A moment bootstrap for the ionic Hubbard model on the square lattice at n = 5/6

Spin-½ electrons move on an infinite two-dimensional lattice with sites A and B in each cell. Each cell's bonds, with the far end's cell offset in brackets, are A–B, B–A(1,0), B–A(0,1), B–A(1,1). Each site has four bonds.

  H = −Σ_bonds t T_ij + Σ_sites [U d_i + ε n_i],

with T_ij = Σ_σ (c†_iσ c_jσ + h.c.), n_i = n_i↑ + n_i↓ and d_i = n_i↑ n_i↓. Here t = 1 and U = 12; ε = 1 on A; ε = −1 on B. There are n = 5/6 electrons per site, or 5/3 per cell, and e is the ground-state energy per site. Which families of operators raise the lower bound on e most?

Bounds on e are rounded outwards (lower ones down, upper ones up). Gaps and percentages come from the rounded bounds.

For any operators O_a, the matrix ⟨O_a† O_b⟩ is positive semidefinite. The expectation values (moments) of a ground state averaged over the symmetries of H obey this. So the least energy of all symmetric moments that do, and that have the given density, is a lower bound, which a sum of squares certifies. Sites are named by position, so B10 is site B of cell (1,0). The equations of motion
  [c↑(A11), H] = −[c↑(B00) + c↑(B01) + c↑(B10) + c↑(B11)] + c↑(A11) + 12 n↓(A11) c↑(A11),
  [c↑(B00), H] = −[c↑(A00) + c↑(B00) + c↑(A01) + c↑(A10) + c↑(A11)] + 12 n↓(B00) c↑(B00)
suggest which O to try.

Positive density matrices on single bonds, kept throughout, give e ≥ −2.0373. At that optimum the amplitudes g = ⟨c†_i↑ c_j↑⟩ around site A have Σg² = 4 × 0.3487² ≈ 0.486, above Pauli's limit ⟨n↑⟩(1 − ⟨n↑⟩) = 0.37956 × 0.62044 ≈ 0.235. Operators are taken from windows: those of radius 0 to 2, counted in bonds, around the sites A00 B00 hold 2, 8 and 18 sites. Taking as O every c_i and c†_i in the largest window gives −1.6035. That optimum has Σg² = 4 × 0.213² ≈ 0.181. The site is empty, spin up, spin down or doubly occupied with probabilities 0.2717, 0.3582, 0.3582 and 0.0119, for which Cauchy–Schwarz allows 0.3582(√0.2717 + √0.0119)² ≈ 0.142, so no state has these moments. Adding b_iσ = (2n_i,−σ − 1)c_iσ gives −1.0581. With windows of radius 0, 1 and 2 this bound is −2.0373, −1.1089 and −1.0581.

Upper bounds come from trial states. Uncorrelated sites, filled at random so as to minimize just the on-site terms, have energy −1/6. A Hartree–Fock state in a tripled cell (local spins up to 0.46, a net spin of 0.08 per site, densities that differ by up to 0.68 on equivalent sites) gives e ≤ −0.5986. Separate strips holding 7/8 of the bonds, in matrix-product states of bond dimension 120, give e ≤ −0.6834. A gap is the distance from a lower bound to −0.6834, relative to the energy −1/6 + 0.6834 ≈ 0.5167 gained over the uncorrelated sites.

Each round now tries every remaining family and keeps the best. One-site operators fill the window of radius 2, and the others that of radius 1, which has 9 bonds. Here a pair i, j is a bond; a triple i, j, k is any three connected sites; l is two bonds from i; ñ_i = n_i − 1; S is the spin. Adjoints and all spin components are included. The 4-site ρ is the density matrix of the sites B00 A01 B01 A11. A ground state also has ⟨[H, O]⟩ = 0, which is tried for number-conserving O of low degree whose equation needs no new moments. Trials above a size limit were skipped. Each entry is the rise of the rounded lower bound, in percent of the distance 0.3747 from −1.0581 to the upper bound, and 0 stands for anything under 0.05.
family | new moments at first | round 1 | round 2 | round 3 | round 4 | round 5 | round 6
{n_i, n_i², S_i, c†_i c_j} | 154 | 0.2 | 0 | 0 | 0 | 0 | 0.1
{c_i c_i, c_i c_j} | 53 | 0 | 0 | 0 | 0 | 0 | 0
ñ_i c_j | 110 | 4.9 | 2.8 | 1.3 | 0.9 | 0.8 | kept
S_i c_j | 130 | 21.5 | kept | kept | kept | kept | kept
c†_i c_j c_j | 110 | 1.1 | 1.3 | 0.2 | 0.2 | 0.2 | 0.2
S_i S_j | 25 | 0.3 | 0 | 0 | 0 | 0 | 0
S_i b_j | 130 | 5.4 | 7.4 | kept | kept | kept | kept
ñ_i b_j | 110 | 1.6 | 0.1 | 0.6 | 0.6 | 0.5 | 0.4
c†_i c_j c_k | 1198 | 2.2 | not tried | not tried | not tried | not tried | not tried
c_i c_j c_k | 247 | 0 | 0 | 0 | 0 | 0 | 0
c†_i c_l | 84 | 0 | 0 | 0 | 0 | 0 | 0
S_i c_l | 240 | 11.1 | 6.5 | 5.4 | kept | kept | kept
4-site ρ | 288 | 11.1 | 1.1 | 1.5 | 1.0 | kept | kept
⟨[H, O]⟩ = 0 | 0 | 4.2 | 0.4 | 0 | 0.2 | 0.1 | 0.1
Once S_i b_j is in, the gain from ñ_i b_j grows from 0.1% to 0.6%. Most of what 4-site ρ offered in round 1 is also supplied by S_i c_j.

In the ladder each row adds to those above it. The last columns are some uncertified means at one optimum. Sums and limits use their unrounded values.
added | moments | largest matrix | seconds for this solve alone | lower bound | gap | d_i on A | n_i on A | d_i on B | T_ij | S_i·S_j | Σg² | its Cauchy–Schwarz limit
bonds only | 14 | 4 | <0.1 | −2.0373 | 262% | 0.052 | 0.759 | 0.086 | 1.395 | −0.397 | 0.486 | 0.194
c_i | 29 | 18 | <0.1 | −1.6035 | 178% | 0.012 | 0.740 | 0.020 | 0.851 | −0.476 | 0.181 | 0.142
b_i | 64 | 36 | <0.1 | −1.0581 | 73% | 0.017 | 0.791 | 0.021 | 0.622 | −0.452 | 0.097 | 0.139
S_i c_j | 194 | 54 | 0.2 | −0.9777 | 57% | 0.013 | 0.772 | 0.030 | 0.589 | −0.180 | 0.087 | 0.137
S_i b_j | 390 | 72 | 0.4 | −0.9498 | 52% | 0.015 | 0.763 | 0.034 | 0.588 | −0.167 | 0.086 | 0.144
S_i c_l | 802 | 96 | 1 | −0.9296 | 48% | 0.015 | 0.763 | 0.033 | 0.573 | −0.152 | 0.082 | 0.142
4-site ρ | 1040 | 96 | 3 | −0.9258 | 47% | 0.015 | 0.765 | 0.033 | 0.572 | −0.151 | 0.082 | 0.142
ñ_i c_j | 1259 | 114 | 4 | −0.9229 | 46% | 0.015 | 0.764 | 0.033 | 0.570 | −0.152 | 0.081 | 0.142
ñ_i b_j | 1488 | 132 | 5 | −0.9213 | 46% | 0.015 | 0.764 | 0.033 | 0.570 | −0.154 | 0.081 | 0.142
A spin with four neighbours has Σ_j S_i·S_j ≥ −1.5. In the row 'b_i', site A holds a spin with probability 0.757, which allows −1.136, yet the sum is −1.807. The later rows respect this to 0.01 at that site.

From the bound −0.9213 after round 6, leaving out c_i costs 0.1489; b_i costs 0.1431; S_i c_j costs 0.0368; S_i b_j costs 0.0183; S_i c_l costs 0.0146; 4-site ρ costs 0.0030; ñ_i c_j costs 0.0026; ñ_i b_j costs 0.0016.

The gap 0.2379 of the best bound splits among the terms of H by the difference of their uncertified means:
term | coefficient per site | mean in the bound | in the best trial state | part of the gap
d_i on A | 6 | 0.015 | 0.011 | −0.024
n_i on A | 0.5 | 0.764 | 0.744 | −0.010
d_i on B | 6 | 0.033 | 0.026 | −0.042
n_i on B | −0.5 | 0.903 | 0.922 | −0.010
T_ij | −2 | 0.570 | 0.408 | 0.324

Result: −0.9213 ≤ e ≤ −0.6834, a gap of 46%. The best mean-field energy found, −0.5986, is too high by 0.0848 to 0.3227.